Bottom of the lowest band, from local energies, in an orthorhombic lattice with space group Pban

A particle in the infinite continuum has H = −∇² + V, where

V = 0.2 C₁ + 0.2 C₂ − 0.1 C₃
C₁ = cos z
C₂ = sin x sin y
C₃ = sin 2x cos y sin z

The coordinates are the phases bᵢ·r of the cell's reciprocal basis, so ∇² = ∂x² + 1.5∂y² + 0.5∂z², with energies in units of ħ²b₁²/2m. Reciprocal vectors G = (h, j, l) have integer entries, and |G|² = h² + 1.5j² + 0.5l². Bound the least energy E₀, which is measured from V's mean.

Bounds are rounded outwards (lower ones down, upper ones up). Percentages come from the printed numbers.

Term by term V ≥ −(0.2×1 + 0.2×1 + 0.1×1) = −0.5, and subdividing the cell proves V ≥ v = −0.401. To improve on E₀ ≥ −0.401, write H = (∇ + ∇S)†·(∇ + ∇S) + ε, with S real and periodic. Here ε = V + ∇²S − |∇S|² is the local energy of exp(−S). The first term is nonnegative and annihilates exp(−S), so min ε ≤ E₀ ≤ max ε (Barta).

Build S from C₁, C₂ and C₃. Each symmetrized wave C below has −∇²C = tC, so its coefficient in ∇Cᵢ·∇Cⱼ is that in CᵢCⱼ times (tᵢ + tⱼ − t)/2.

wave | t | size at most
C₁ | 0.5 | 1
C₂ | 2.5 | 1
C₃ | 6 | 1
C₄ = cos 2z | 2 | 1
C₅ = sin x sin y cos z | 3 | 1
C₆ = cos 2x | 4 | 1
C₇ = cos 2y | 6 | 1
C₈ = sin 2x cos y sin 2z | 7.5 | 1
C₉ = cos x sin 2y sin z | 7.5 | 1
C₁₀ = cos 2y cos 2z | 8 | 1
C₁₁ = cos 2x cos 2y | 10 | 1
C₁₂ = cos 3x sin 2y sin z | 15.5 | 1
C₁₃ = cos 4x | 16 | 1
C₁₄ = cos 4x cos 2z | 18 | 1
C₁₅ = cos 4x cos 2y | 22 | 1
C₁₆ = cos 4x cos 2y cos 2z | 24 | 1

C₁² = 1/2 + (1/2) C₄, so |∇C₁|² = 1/4 − (1/4) C₄
C₁C₂ = C₅, so ∇C₁·∇C₂ = 0
C₁C₃ = (1/2) C₈, so ∇C₁·∇C₃ = −(1/4) C₈
C₂² = 1/4 − (1/4) C₆ − (1/4) C₇ + (1/4) C₁₁, so |∇C₂|² = 5/8 − (1/8) C₆ + (1/8) C₇ − (5/8) C₁₁
C₂C₃ = (1/4) C₉ − (1/4) C₁₂, so ∇C₂·∇C₃ = (1/8) C₉ + (7/8) C₁₂
C₃² = 1/8 − (1/8) C₄ + (1/8) C₇ − (1/8) C₁₀ − (1/8) C₁₃ + (1/8) C₁₄ − (1/8) C₁₅ + (1/8) C₁₆, so |∇C₃|² = 3/4 − (5/8) C₄ + (3/8) C₇ − (1/4) C₁₀ + (1/4) C₁₃ − (3/8) C₁₄ + (5/8) C₁₅ − (3/4) C₁₆

For S = s₁C₁ + s₂C₂ + s₃C₃, ε has mean −0.25 s₁² − 0.625 s₂² − 0.75 s₃², and its terms include C₁ times 0.2 − 0.5 s₁, C₂ times 0.2 − 2.5 s₂ and C₃ times −0.1 − 6 s₃.

The coefficients 0.4, 0.08 and −1/60 would make ∇²S cancel V. Tuned for a term-by-term estimate, S = 0.4 C₁ + 0.08 C₂ − 0.017 C₃ gives
ε = −0.04421675 + 0.002 C₃ + 0.040180625 C₄ + 0.0008 C₆ − 0.000908375 C₇ − 0.0034 C₈ + 0.00034 C₉ + 0.00007225 C₁₀ + 0.004 C₁₁ + 0.00238 C₁₂ − 0.00007225 C₁₃ + 0.000108375 C₁₄ − 0.000180625 C₁₅ + 0.00021675 C₁₆.
The waves add up to at most 0.05466 in size, so E₀ ≥ −0.0989.

Tuned for the true minimum, S = 0.31 C₁ + 0.079 C₂ − 0.016 C₃ gives
ε = −0.028117625 + 0.045 C₁ + 0.0025 C₂ − 0.004 C₃ + 0.024185 C₄ + 0.000780125 C₆ − 0.000876125 C₇ − 0.00248 C₈ + 0.000316 C₉ + 0.000064 C₁₀ + 0.003900625 C₁₁ + 0.002212 C₁₂ − 0.000064 C₁₃ + 0.000096 C₁₄ − 0.00016 C₁₅ + 0.000192 C₁₆.
Subdivision proves −0.0690 ≤ ε ≤ 0.048 everywhere.

Since min ε is concave in S, it can be maximized numerically, and then proved by subdivision. The listed waves join S in order of their terms' sizes in the last ε above. The shortfall is measured from the upper end of −0.041743 ≤ E₀ ≤ −0.041742, which Ritz's method and a Schur complement give in 445 fully symmetric functions (the ground state is positive, so it has that symmetry).

waves in S | rounded coefficients of C₁, C₂, C₃ | E₀ ≥ | relative shortfall | time
C₁, C₂ and C₃ | 0.31, 0.079, −0.016 | −0.0690 | 65% | 0.1 s
+ C₄, C₁₁ | 0.37, 0.080, −0.017 | −0.0485 | 16% | 0.2 s
+ C₇, C₈, C₁₂ | 0.37, 0.080, −0.016 | −0.0474 | 14% | 0.4 s
+ C₅, C₆, C₉, C₁₀, C₁₃, C₁₄, C₁₅, C₁₆ | 0.37, 0.080, −0.017 | −0.0463 | 11% | 1.8 s
+ 16 more from the previous row's ε | 0.39, 0.080, −0.017 | −0.04190 | 0.38% | 1.3 s

The dual of the first row minimizes the energy over densities subject only to the uncertainty relation ⟨−∇²⟩ ≥ (1/16) ⟨C₁⟩²/⟨1/4 − (1/4) C₄⟩ and those for other mixtures of C₁, C₂ and C₃. These means are uncertified:

mean of | relaxed density | ground state
C₁ | −0.47 | −0.35
C₂ | −0.093 | −0.040
C₃ | 0.016 | 0.004
−∇² | 0.047 | 0.037

Second-order perturbation theory gives −0.2²×(1/2)/0.5 − 0.2²×(1/4)/2.5 − 0.1²×(1/8)/6 ≈ −0.04421, which is provably too low, by about 5.9% of |E₀|.